Two qubits with XX coupling, and two modes with transverse coupling

With Pauli matrices X, Y, Z and untruncated oscillators a and b, in units of a's quantum,
H = Z₁ + Z₂ + X₁X₂ + a†a + 2b†b + (0.5X₁ + 0.25X₂)(a + a†) + 0.4X₂(b + b†).
Bound the ground energy E from below, by sums of squares and by constraints on the ground state's moments.

Bounds are rounded outwards (lower ones down, upper ones up). Gaps and percentages come from the printed numbers, unless stated otherwise.

H is real and commutes with Z₁Z₂(−1)^(a†a + b†b). A Ritz state with up to 6 quanta gives E ≤ −2.34101224, which is S ≈ 0.105 below the uncoupled level at −2.236. Dropping the squares A†A with A = 0.5X₁ + 0.25X₂ + a and 2A†A with A = 0.2X₂ + b leaves −0.3925 + Z₁ + Z₂ + 0.75X₁X₂, so E ≥ −2.5286, a gap of 1.8 S.

Any other squares A†A may be dropped too, if what remains acts on the qubits alone. Letting A combine a, a†, b, b† and qubit operators of the same symmetry gives −2.3435, closing 99% of that gap. Further terms in A, the best pair first, with the runners-up in brackets:
Z₁a and Z₁a†: −2.34198, 99% closed (in their place, the pair with Y₁Y₂a would reach about −2.34229 and that with Z₁Z₂a −2.34247).

Pruned and rounded, such a certificate is H = R + Σ Qᵢⱼvᵢ†vⱼ, with Q positive semidefinite and given by its lower triangle:
v = (X₁, iY₁, X₂, iY₂, Z₁X₂, a, a†, b, b†, Z₁a),
Q = [0.642; −0.503, 0.506; 0.305, −0.056, 0.573; −0.214, 0.011, −0.477, 0.441; −0.169, 0.184, −0.026, 0.025, 0.082; 0.357, −0.137, 0.206, −0.036, 0.056, 0.955; 0.143, −0.137, 0.044, −0.036, −0.056, 0, 0.043; −0.023, 0.017, 0.31, −0.087, −0.002, −0.002, −0.001, 1.981; 0.023, 0.017, 0.09, −0.087, 0.002, 0.001, 0.002, 0, 0.019; 0, 0, 0, 0, 0, 0, 0, 0, 0, 0.002].
Expanding reproduces H's terms with oscillators, for example:
X₁a: 0.357 + 0.143 = 0.5
X₂a: 0.206 + 0.044 = 0.25
X₂b: 0.31 + 0.09 = 0.4
a†a: 0.955 + 0.043 + 0.002 = 1
b†b: 1.981 + 0.019 = 2
iY₁a: 0.137 − 0.137 = 0
iY₂a: 0.036 − 0.036 = 0
X₁b: −0.023 + 0.023 = 0
iY₁b: −0.017 + 0.017 = 0
iY₂b: 0.087 − 0.087 = 0
What remains is R = −2.306 + 0.046(Z₁ + Z₂) + 0.022(X₁X₂ − Y₁Y₂) + 0.05Z₁Z₂, whose lowest eigenvalue gives E ≥ −2.358. This short version closes 91% of the first gap.

Allowing every A that is linear in the oscillators is the same as minimizing ⟨H⟩ over moments of degree 2 with all ⟨A†A⟩ ≥ 0, and gives −2.341063. An eigenstate also has ⟨[H, O]⟩ = 0, which that optimum violates. Of the most violated cases, these four gain most, with shares from unrounded bounds:
[H, X₁X₂a²] = −0.5X₁a − X₂a − 2X₁X₂a² + 2i(X₁Y₂a² + Y₁X₂a²) has the mean 0.0015. Imposed alone, it closes under 1% of what is left.
[H, X₁X₂ab] = −0.4X₁a − 0.25X₁b − 0.5X₂b − 3X₁X₂ab + 2i(X₁Y₂ab + Y₁X₂ab) has the mean −9.7e-4. Imposed alone, it closes under 1% of what is left.
[H, X₁a] = −0.5 − 0.25X₁X₂ − X₁a + 2iY₁a has the mean 5.1e-4. Imposed alone, it closes under 1% of what is left.
[H, X₂a] = −0.25 − 0.5X₁X₂ − X₂a + 2iY₂a has the mean −4.2e-4. Imposed alone, it closes under 1% of what is left.
A ground state has ⟨O†[H, O]⟩ ≥ 0 as well, since O cannot lower its energy. The cases that limit the fourth moments are
O = a²: ⟨X₁a†²a + 0.5X₂a†²a + 2a†²a²⟩ ≤ 0.
O = ab: ⟨0.4X₂a†b†a + 0.5X₁a†b†b + 0.25X₂a†b†b + 3a†b†ab⟩ ≤ 0.
O = b²: ⟨0.8X₂b†²b + 4b†²b²⟩ ≤ 0.

In the table O runs over the products whose commutator fits the degree, and ⟨Oᵢ†[H, Oⱼ]⟩ is a positive matrix.
constraints | moments | lower bound | gap/S | time
degree 2: squares | 65 | −2.341063 | 4.8e-4 | 10 ms
and [H, O] | 65 | −2.341030 | 1.7e-4 | 20 ms
and O†[H, O] | 65 | −2.341027 | 1.4e-4 | 40 ms
degree 4: squares alone | 291 | −2.341063 | 4.8e-4 | 0.1 s
and O†[H, O] for O = a², ab, b² | 291 | −2.34101237 | 1.2e-6 | 0.1 s
and [H, O] | 291 | −2.34101229 | 4.8e-7 | 0.2 s
and O†[H, O] | 291 | −2.34101226* | 1.9e-7 | 0.7 s
*Proved, but the solver was too inaccurate to tell whether these constraints give more.
Squares of degree 4 alone gain nothing, as their quartic terms cannot cancel. The solver's residuals are bounded with the ground state's ‖aᵏψ‖ ≤ 0.75ᵏ and ‖bᵏψ‖ ≤ 0.2ᵏ, which follow from taking those powers for O. Maximizing ⟨H⟩ under the last row's constraints gives E ≤ −2.3410122 with no trial state.

With ⟨H⟩ held below the Ritz bound, the sixth row encloses these moments of the equal mixture of ground states:
moment | first row's optimum (uncertified) | proved
⟨Z₁⟩ | −0.864 | [−0.8639, −0.8638]
⟨Z₂⟩ | −0.885 | [−0.8850, −0.8849]
⟨X₁X₂⟩ | −0.423 | [−0.4234, −0.4233]
⟨X₁a⟩ | −0.143 | [−0.1427, −0.1426]
⟨X₂a⟩ | 0.027 | [0.0270, 0.0271]
⟨X₂b⟩ | −0.112 | [−0.1116, −0.1115]
⟨a²⟩ | 0.065 | [0.0645, 0.0646]
⟨a†a⟩ | 0.024 | [0.0235, 0.0236]
⟨b†b⟩ | 0.013 | [0.0129, 0.0130]